Quantum bond vibrations in a C₁₅H₉ skeleton with one four-membered ring and three six-membered rings

In a Su–Schrieffer–Heeger model without Coulomb terms, 15 π electrons in all, each of spin ½, move on 15 carbon atoms, bonded along 1–2–3–4–5–6–7–8–3, 1–15–14–4, 5–13–14, 6–12–11–10–9–7. The one-electron matrix h has −t on each of the 18 bonds, and each t is the coordinate of its own untruncated oscillator, with the potential (t − 1)²/κ and the quantum ω. In units of an unstrained bond's hopping, κ = 0.6 and ω = 0.1. Enclose the ground energy E, counted from the free oscillators' zero-point energy.

Bounds are rounded outwards (lower ones down, upper ones up), and both terms of a bond's energy are rounded so as to lower it. The tables' gaps come from the printed numbers.

At t = 1, det(x + h) = x(x − 1)(x + 1)(x² − 2)(x¹⁰ − 15x⁸ + 77x⁶ − 160x⁴ + 118x² − 17). The occupied Hückel levels are −2.575, −2.051, −1.681, −1.414, −1.072, −1.000, −0.433, 0, the last singly, which before rounding give −20.453. A Lewis structure that doubles 1–15, 3–8, 4–14, 5–13, 6–12, 7–9, 10–11, at t = 1.6, gives E ≤ −7·2.6 = −18.2.

At any geometry the electrons' energy is at least −tr|X|, with X = h − μ, and tr|X| ≤ tr(A + XA⁻¹X)/2 for every matrix A > 0. That is quadratic in the t's, so H lies above a set of softened harmonic oscillators. For μ = 0 and a diagonal A, each atom adds −A/2. A bond gains −ct², with c the mean of 1/A on its two atoms, and its ground energy is −c/(1 − κc) + (ω/2)(√(1 − κc) − 1).
A = 2.2, as in McClelland's bound, gives E ≥ −15·1.1 − 18(0.625 + 0.0074) = −27.8832. Better, take A = 2 on the nine atoms with two bonds and 2.4 on the six atoms with three bonds:
five bonds of type 2–2: c = 1/2, 1 − κc = 7/10, energy −0.7143 − 0.0082
eight bonds of type 2–3: c = 11/24, 1 − κc = 29/40, energy −0.6322 − 0.0075
five bonds of type 3–3: c = 5/12, 1 − κc = 3/4, energy −0.5556 − 0.0067
So E ≥ −(9·2 + 6·2.4)/2 − 5·0.7225 − 8·0.6397 − 5·0.5623 = −27.7416.

From above, relaxing the bonds to t = 1 + κp, with p the bond order, moves the levels to −3.39, −2.77, −2.25, −1.95, −1.48, −1.33, −0.67, 0, at an elastic cost of 3.630. From the unrounded levels, that determinant gives E ≤ −24.060, and mixing in states with one phonon and one electron–hole pair gives E ≤ −24.121 (20 ms). The tables give upper minus lower bound relative to the upper bound's gain over Hückel, here 3.668. The choice A = |X|, with μ at the Fermi level, makes the inequality exact at one geometry, but here μ lies on the half-filled level, so |X| is singular. The first two rows are worked above, and the last bound is a separate certificate with a full matrix A.
A | E ≥ | gap
a number | −27.8832 | 103%
by number of bonds | −27.7416 | 99%
optimized (20 ms) | −24.497 | 10%

The optimized A leaves frequencies of 0.14 to 0.88 times ω. Against the determinant it loses 0.437, 41% of that in the potential's minimum and 59% in zero-point energy, while the phonon admixture gains 0.061. Uncertified:
bonds | relaxed t | mean t in the lower bound
1–2 | 1.46 | 1.45
1–15 | 1.33 | 1.34
2–3 | 1.29 | 1.29
3–4 | 1.35 | 1.34
3–8, 10–11 | 1.34 | 1.34
4–5, 13–14 | 1.22 | 1.24
4–14 | 1.26 | 1.25
5–6, 7–9 | 1.31 | 1.31
5–13 | 1.37 | 1.34
6–7 | 1.30 | 1.30
6–12 | 1.33 | 1.33
7–8 | 1.36 | 1.36
9–10 | 1.45 | 1.45
11–12 | 1.44 | 1.44
14–15 | 1.44 | 1.42

one change | range of relaxed t | E ≥, optimized A | E ≤ | gap
ω = 0.03 | as above | −24.314 | −24.079 | 6.5%
ω = 0.3 | as above | −24.979 | −24.222 | 20%
ω = 0.5 | as above | −25.414 | −24.305 | 29%
ω = 1 | as above | −26.398 | −24.468 | 48%
κ = 0.1 | 1.04 to 1.07 | −21.170 | −21.064 | 17%
κ = 0.2 | 1.08 to 1.15 | −21.842 | −21.676 | 14%
κ = 0.3 | 1.12 to 1.23 | −22.508 | −22.287 | 12%
κ = 1.2 | 1.31 to 1.97 | −28.508 | −27.813 | 9.4%
κ = 1.5 | 1.32 to 2.23 | −30.529 | −29.677 | 9.2%